Slowest relaxation of a stirred mixture of 4 species

N particles react by
A + C ⇌ 2B, k = 8 forward, 6 back
A + D ⇌ B + C, k = 1 forward, 3 back
B + D ⇌ 2C, k = 3 forward, 12 back
at rates k·nn′/N, or k·n(n − 1)/N for like reactants. Bound the master equation's least nonzero decay rate Δ, over all compositions, as N → ∞.

All bounds are rounded outwards (lower ones down, upper ones up). The percentage width comes from the printed bounds.

Write dp/dt = −Hp/N. Detailed balance holds at A:B:C:D = 3:2:1:2, so H is similar to a sum of positive terms hᵢⱼ, one for each pair of particles. It conserves n(B) + 2n(C) + 3n(D). Two particles: H = [[8,−12], [−8,12]] on AC,BB; H = [[1,−3], [−1,3]] on AD,BC; H = [[3,−24], [−3,24]] on BD,CC; and H = 0 on any other pair. So a pair term has norm 27.

Upper bounds. The fractions obey a′ = −8ac − ad + 6b² + 3bc, b′ = 16ac + ad − 12b² − 3bc − 3bd + 12c², c′ = −8ac + ad + 6b² − 3bc + 6bd − 24c², d′ = −ad + 3bc − 3bd + 12c². Near an equilibrium, linear observables are eigenfunctions up to an error of order 1/√N, so each nonzero eigenvalue x of the linearized dynamics is at least Δ. Among the species present, its matrix is minus the Jacobian. For absent species it is instead minus the rate matrix of one such particle in that background, which counts as lost when a reaction leaves two of them. A search for equilibria with low x gave these examples. By composition A:B:C:D,
1:0:0:0 has [[0,0,0,0], [0,0,0,0], [0,0,8,0], [0,0,0,1]], x²(x − 1)(x − 8) = 0, so Δ ≤ 1.
0:0:0:1 has [[1,0,0,0], [0,3,0,0], [0,0,0,0], [0,0,0,0]], x²(x − 1)(x − 3) = 0, so Δ ≤ 1.
324:36:3:1 has [[25,−441,2484,324], [−49,876,−5148,−216], [23,−429,2844,−540], [1,−6,−180,432]]/364, x²(132496x² − 1520428x + 1816131) = 0, so Δ ≤ 1.355.
3:2:1:2 has [[10,−27,18,3], [−18,57,−66,3], [6,−33,78,−15], [2,3,−30,9]]/8, x²(8x² − 154x + 483) = 0, so Δ ≤ (77 − √2065)/8 ≤ 3.945.
3:4:4:16 has [[48,−60,12,3], [−80,156,−132,9], [16,−132,228,−27], [16,36,−108,15]]/27, x²(27x² − 447x + 1288) = 0, so Δ ≤ 3.716.

Lower bounds. H² sums products of pair terms that coincide (≥ 0), share one particle (T) or are disjoint (R ≥ 0). If T + tR ≥ κH for n particles and some fixed t, averaging over the n-subsets of N particles gives T + tR(n − 3)/(N − 3) ≥ κH(N − 2)/(n − 2). For large N the left side is at most H², so Δ ≥ κ/(n − 2). For n = 3, κ is the least generalized eigenvalue away from the zero mode. On the classes of connected states on which H acts:
AAC,ABB: H = [[16,−12], [−16,12]], T = [[128,−96], [−128,96]], κ = 8
AAD,ABC,BBB: H = [[2,−3,0], [−2,11,−36], [0,−8,36]], T = [[2,−27,108], [−18,243,−972], [16,−216,864]], κ(κ − 25) = 0, κ = 0
ABD,ACC,BBC: H = [[4,−24,−6], [−3,40,−12], [−1,−16,18]], T = [[9,−312,180], [−39,896,−438], [30,−584,258]], 11κ² − 259κ − 513 = 0, κ = −1.837
ACD,BBD,BCC: H = [[9,−12,−6], [−8,18,−24], [−1,−6,30]], T = [[19,−48,78], [−32,162,−456], [13,−114,378]], 11κ² − 172κ + 257 = 0, κ = (86 − √4569)/11
ADD,BCD,CCC: H = [[2,−3,0], [−2,6,−72], [0,−3,72]], T = [[2,−12,216], [−8,165,−3672], [6,−153,3456]], κ² − 49κ + 39 = 0, κ = (49 − √2245)/2
BDD,CCD: H = [[6,−24], [−6,24]], T = [[18,−72], [−18,72]], κ = 3
That proves nothing.
For n = 4, t = 1, κ is the least generalized eigenvalue away from the zero mode. On the worst classes of connected states on which H acts:
AAAD,AABC,ABBB: H = [[3,−3,0], [−3,19,−36], [0,−16,36]], T + R = [[6,−54,108], [−54,614,−1260], [48,−560,1152]], κ² − 34κ + 16 = 0, κ = 17 − √273
AABD,AACC,ABBC,BBBB: H = [[5,−24,−6,0], [−3,56,−12,0], [−2,−32,26,−72], [0,0,−8,72]], T + R = [[20,−624,126,432], [−78,2304,−726,864], [42,−1936,1224,−5616], [16,256,−624,4320]], 13κ³ − 1336κ² + 31326κ + 42360 = 0, κ = −1.281
AACD,ABBD,ABCC,BBBC: H = [[18,−12,−6,0], [−16,19,−24,−9], [−2,−6,46,−36], [0,−1,−16,45]], T + R = [[200,−168,−72,324], [−224,300,−672,324], [−24,−168,1856,−2502], [48,36,−1112,1854]], 183κ³ − 13067κ² + 208120κ − 812400 = 0, κ = 5.924
AADD,ABCD,ACCC,BBBD,BBCC: H = [[4,−3,0,0,0], [−4,15,−72,−36,−12], [0,−3,96,0,−12], [0,−8,0,45,−24], [0,−1,−24,−9,48]], T + R = [[12,−45,216,108,36], [−60,496,−5760,−1332,1020], [12,−240,7296,216,−1452], [32,−296,1152,1566,−1488], [4,85,−2904,−558,1884]], 67κ⁴ − 9317κ³ + 375935κ² − 4767550κ + 6387936 = 0, κ = 1.514
ABDD,ACCD,BBCD,BCCC: H = [[8,−24,−6,0], [−6,41,−12,−9], [−2,−16,24,−72], [0,−1,−6,81]], T + R = [[50,−432,120,648], [−108,1054,−450,−198], [40,−600,786,−5472], [18,−22,−456,5022]], 103κ³ − 9426κ² + 186627κ − 145282 = 0, κ = 0.8114
ACDD,BBDD,BCCD,CCCC: H = [[10,−12,−6,0], [−8,24,−24,0], [−2,−12,33,−144], [0,0,−3,144]], T + R = [[40,−96,54,864], [−64,396,−672,3456], [18,−336,1068,−21600], [6,36,−450,17280]], 6κ³ − 861κ² + 16784κ − 45294 = 0, κ = 3.218
ADDD,BCDD,CCCD: H = [[3,−3,0], [−3,9,−72], [0,−6,72]], T + R = [[6,−24,216], [−24,348,−3888], [18,−324,3672]], κ² − 53κ + 84 = 0, κ = (53 − √2473)/2
BDDD,CCDD: H = [[9,−24], [−9,24]], T + R = [[54,−144], [−54,144]], κ = 6
That proves nothing.

Lower bounds on Δ as n grows. Knabe's version uses only the n-particle gap ε and the pair term's norm, and the other columns are κ/(n − 2):
n | largest matrix | gap ε of H ≥ | Knabe (ε − 27)/(n − 2) | t = 0 | t = 1 | t = 100 | seconds
3 | 3 | 4.394 | none | fails (≈ −1.8) | fails (≈ −1.8) | fails (≈ −1.8) | 0.02
4 | 5 | 4.979 | none | fails (≈ −0.75) | fails (≈ −0.64) | fails (≈ −0.38) | 0.02
5 | 6 | 5.674 | none | fails (≈ −0.25) | fails (≈ −0.13) | 0.117 | 0.04
7 | 10 | 7.254 | none | 0.225 | 0.327 | 0.502 | 0.1
10 | 18 | 9.869 | none | 0.526 | 0.601 | 0.678 | 0.2
15 | 36 | 14.51 | none | 0.728 | 0.774 | 0.781 | 0.4
25 | 91 | 24.18 | none | 0.815 | 0.866 | 0.866 | 1

So 0.866 ≤ Δ ≤ 1, a width of 13% of the upper bound. A worst state (uncertified) at n = 25, t = 100 has mean composition 96:<1:≈0:4%, against 100:0:0:0% for the nearest tied best equilibrium above.